Jaynes–Cummings–Hubbard model on the square lattice at filling 1/2

Each site of the infinite square lattice holds any number of photons a, and one two-level atom with lowering operator σ, so that n = a†a + σ†σ counts excitations. A site has 4 neighbours.
H = −Σ_⟨ij⟩ K_ij + Σ u_i, with K_ij = a_i†a_j + h.c. and u = 8σ†σ − 16(a†σ + σ†a).
Bound e, the lowest energy per site at mean density ⟨n⟩ = 1/2.

Bounds and percentage ranges are rounded outwards (lower ends down, upper ends up), and the tail's coefficients down. Gaps and other percentages come from the printed numbers.

Anderson's bound writes H as a sum of overlapping cluster Hamiltonians h, each at least its lowest level. A chemical potential handles the density: replacing u by v = u + 13.4n shifts e by 6.7. Each h conserves N = Σ n, so small N can be diagonalized (levels at or near the minimum are rounded down, to certified floors). For the tail of large N, h is bounded by a sum of one-site floors, since ±K_ij ≤ n_i + n_j, and a tangent to the lower polariton, 4 − √(16 + 256n), gives u ≥ −841/148 − (256/37)n.
A bond has h = −K₁₂ + ¼(v₁ + v₂). On |σ, σ⟩, |a, σ⟩, |a, a⟩, |aσ, 0⟩, |a², 0⟩ (symmetrized) it is [10.7, −4√2, 0, 0, 0; −4√2, 8.7, −4√2, −1, 0; 0, −4√2, 6.7, 0, −2; 0, −1, 0, 8.7, −4√2; 0, 0, −2, −4√2, 6.7]. For N = 0…3 the lowest levels are 0, −0.4221, −0.408, 0.169. For whole n the floor is (459/740)n − 841/592 ≥ 0.62n − 841/592 on each end, so h ≥ 0.62N − 841/296, which is at least −0.3613 from N = 4 on. So e ≥ −6.7 + 2 × (−0.4221) ≥ −7.545.

For the star of bonds around a site, let h be 0.52u + 7.24n at the centre, plus the mean of 0.48u + 6.71n − 2K over its 4 neighbours. For N = 0…5 the lowest levels are 0, −0.248, −0.3514, −0.35, −0.243, −0.011, and none is below 0.361 from there to N = 16. For whole n the floor is 1.6421n − 2.9549 ≥ 0.33n − 2.9549 on the centre and 0.34722n − 0.6819 ≥ 0.33n − 0.6819 on each of 4 tips, so h ≥ 0.33N − 5.6825, which is at least −0.0725 from N = 17 on. The stars add up to H with u replaced by u + 13.95n, so e ≥ −6.975 − 0.3514 ≥ −7.327.

Trial states bound e from above. The best Gutzwiller product of one-site states that was found has probabilities P(0), P(1), … ≈ 0.541, 0.420, 0.038, 0.001, <0.001, … with |⟨a⟩| = 0.56 and |⟨σ⟩| = 0.34. From its unrounded amplitudes, on-site energy −5.9637 and hopping −1.2602 give e ≤ −7.223. Products of clusters of 2 sites, holding 1/4 of the bonds, give −7.229. Those of 4 sites, holding 1/2 of the bonds, give −7.235.

In the table, a cluster's bonds first have equal weights within a class, each with its share of its ends. Then each u, n and bond gets its own weight. The chemical potential is optimized for every entry. Sectors up to the listed N are certified one by one, on symmetric states, which hold the lowest level by Perron–Frobenius. An asterisk means that the tail's floor is reached, so a higher N could do better. Gaps from the reweighted bounds to −7.235 are relative to T = 1.26, the size of the hopping energy in the cluster product.
clusters | sites | N ≤ | states in the largest sector | e ≥ (equal) | e ≥ (reweighted) | gap | seconds
bonds | 2 | 18 | 37 | −7.545 | −7.545 | 25% | 0.05
pairs of adjacent bonds | 3 | 7 | 106 | −7.384 | −7.384 | 12% | 0.2
4-rings | 4 | 8 | 215 | −7.376 | −7.376 | 11% | 0.1
stars | 5 | 16 | 5247 | −7.327 | −7.326 | 7.2% | 2
two 4-rings on one bond | 6 | 15 | 106348 | −7.332 | −7.326* | 7.2% | 23

For the stars, leaving the weights of n or of u unoptimized gives −7.326 or −7.326. With all weights free, also making equivalent sites agree on every P(n) up to n = 4 adds nothing visible. At the reweighted optimum (−7.326) the 5-site cluster has N = 2 and 3 with weights 0.50 and 0.50, and P(n) ≈ 0.529, 0.443, 0.028, <0.001, … on a site of degree 4, against 0.538, 0.425, 0.036, 0.001, <0.001, … in the cluster product. Thus −7.326 ≤ e ≤ −7.235, and the Gutzwiller bound is too high by 0.95% to 8.2% of T.

With the hopping scaled by s, using reweighted stars:
s | e ≥ | Gutzwiller e ≤
1/4 | −6.463 | −6.424
1/2 | −6.722 | −6.651
3/4 | −7.013 | −6.921
5/4 | −7.656 | −7.548
3/2 | −7.999 | −7.890
2 | −8.714 | −8.607
As e is concave in s, the true hopping energy at s = 1 is at least (−8.714 + 7.235)/1 = −1.479 and at most (−7.235 + 6.463)/0.75 < −1.029.